A particle on a graph of seven sites and eight bonds with four leads

A particle hops with amplitude −1 along the bonds 1–2, 1–3, 2–3, 3–4, 3–5, 3–6, 4–5, 6–7, and along semi-infinite chains: two at site 3, one at site 4 and one at site 7. The graph's sites have energies ε, and the chains' sites 0. Is the bottom of the spectrum, E₀, a bound state below the band edge −2?
  (a) ε = (2, 0, 0, 2, 2, 1, 1)
  (b) ε = (−1, −1, 0, 0, 0, 0, −1)
  (c) ε = (0, 1, 0, 1, 1, 0, 3)
  (d) ε = (0, 0, 0, 0, 0, 0, 0)

Bounds are rounded outwards (lower ones down, upper ones up). Percentages come from the rounded numbers as printed.

(a) No hopping is positive, so for any positive ψ, H minus the ratios Hψ/ψ is a sum of squares. The least ratio is therefore a lower bound, even if ψ is not normalizable. Let ψ change by a factor x with each step out along a chain, where the ratio is then −x − 1/x. With x = 5/11 and ψ = (9, 14, 28, 9, 8, 9, 3), Hψ on the graph is
  18 − 14 − 28 = −24, −9 − 28 = −37, −9 − 14 − 9 − 8 − 9 − 280/11 = −819/11, 18 − 28 − 8 − 45/11 = −243/11, 16 − 28 − 9 = −21, 9 − 28 − 3 = −22, 3 − 9 − 15/11 = −81/11
The least ratio is −8/3 there and −146/55 outside, so E₀ ≥ −8/3 ≥ −2.6667.

For an upper bound, take x = 1/2 and ψ = (3, 5, 9, 3, 3, 3, 1). A chain at site i has the amplitudes ψᵢx, ψᵢx², …, which add ψᵢ²x²/(1 − x²) to the squared norm and −2ψᵢ²x/(1 − x²) to the energy. Over the chains Σψᵢ² = 172, so ⟨H⟩ = [−2(15 + 27 + 45 + 27 + 27 + 27 + 9 + 3) + 18 + 18 + 18 + 9 + 1 − 172·(4/3)]/[143 + 172·(1/3)] = −1576/601 ≤ −2.6222. As that is below −2, the particle binds.

Hence −2.6667 ≤ E₀ ≤ −2.6222, a gap of 7.2% of the trial state's binding energy (2.6222 − 2 = 0.6222). Numerically (uncertified) E₀ ≈ −2.6356, so the lower bound has 70% of the slack.

(b) With x = 1/3 and ψ = (18, 18, 25, 12, 11, 9, 5), Hψ is
  −18 − 18 − 25 = −61, −18 − 18 − 25 = −61, −18 − 18 − 12 − 11 − 9 − 50/3 = −254/3, −25 − 11 − 4 = −40, −25 − 12 = −37, −25 − 5 = −30, −5 − 9 − 5/3 = −47/3
The least ratio is −61/18 there and −10/3 outside, so E₀ ≥ −61/18 ≥ −3.3889.

For an upper bound, take x = 1/3 and ψ = (5, 5, 7, 3, 3, 2, 1). Over the chains Σψᵢ² = 108, so ⟨H⟩ = [−2(25 + 35 + 35 + 21 + 21 + 14 + 9 + 2) − 25 − 25 − 1 − 108·(3/4)]/[122 + 108·(1/8)] = −912/271 ≤ −3.3653. As that is below −2, the particle binds.

Hence −3.3889 ≤ E₀ ≤ −3.3653, a gap of 1.7% of the trial state's binding energy (3.3653 − 2 = 1.3653). Numerically E₀ ≈ −3.3714, so the lower bound has 74% of the slack.

(c) With x = 2/5 and ψ = (15, 12, 30, 12, 11, 12, 3), Hψ is
  −12 − 30 = −42, 12 − 15 − 30 = −33, −15 − 12 − 12 − 11 − 12 − 24 = −86, 12 − 30 − 11 − 24/5 = −169/5, 11 − 30 − 12 = −31, −30 − 3 = −33, 9 − 12 − 6/5 = −21/5
The least ratio is −43/15 there and −29/10 outside, so E₀ ≥ −29/10 = −2.9.

For an upper bound, take x = 2/5 and ψ = (4, 3, 8, 3, 3, 3, 1). Over the chains Σψᵢ² = 138, so ⟨H⟩ = [−2(12 + 32 + 24 + 24 + 24 + 24 + 9 + 3) + 9 + 9 + 9 + 3 − 138·(20/21)]/[117 + 138·(4/21)] = −2838/1003 ≤ −2.8295. As that is below −2, the particle binds.

Hence −2.9 ≤ E₀ ≤ −2.8295, a gap of 8.5% of the trial state's binding energy (2.8295 − 2 = 0.8295). Numerically E₀ ≈ −2.8393, so the lower bound has 86% of the slack.

(d) With x = 4/11 and ψ = (13, 13, 27, 15, 14, 10, 4), Hψ is
  −13 − 27 = −40, −13 − 27 = −40, −13 − 13 − 15 − 14 − 10 − 216/11 = −931/11, −27 − 14 − 60/11 = −511/11, −27 − 15 = −42, −27 − 4 = −31, −10 − 16/11 = −126/11
The least ratio is −931/297 there and −137/44 outside, so E₀ ≥ −931/297 ≥ −3.1347.

For an upper bound, take x = 1/3 and ψ = (4, 4, 8, 4, 4, 3, 1). Over the chains Σψᵢ² = 145, so ⟨H⟩ = [−2(16 + 32 + 32 + 32 + 32 + 24 + 16 + 3) − 145·(3/4)]/[138 + 145·(1/8)] = −3862/1249 ≤ −3.0920. As that is below −2, the particle binds.

Hence −3.1347 ≤ E₀ ≤ −3.0920, a gap of 3.9% of the trial state's binding energy (3.092 − 2 = 1.092). Numerically E₀ ≈ −3.0990, so the lower bound has 84% of the slack.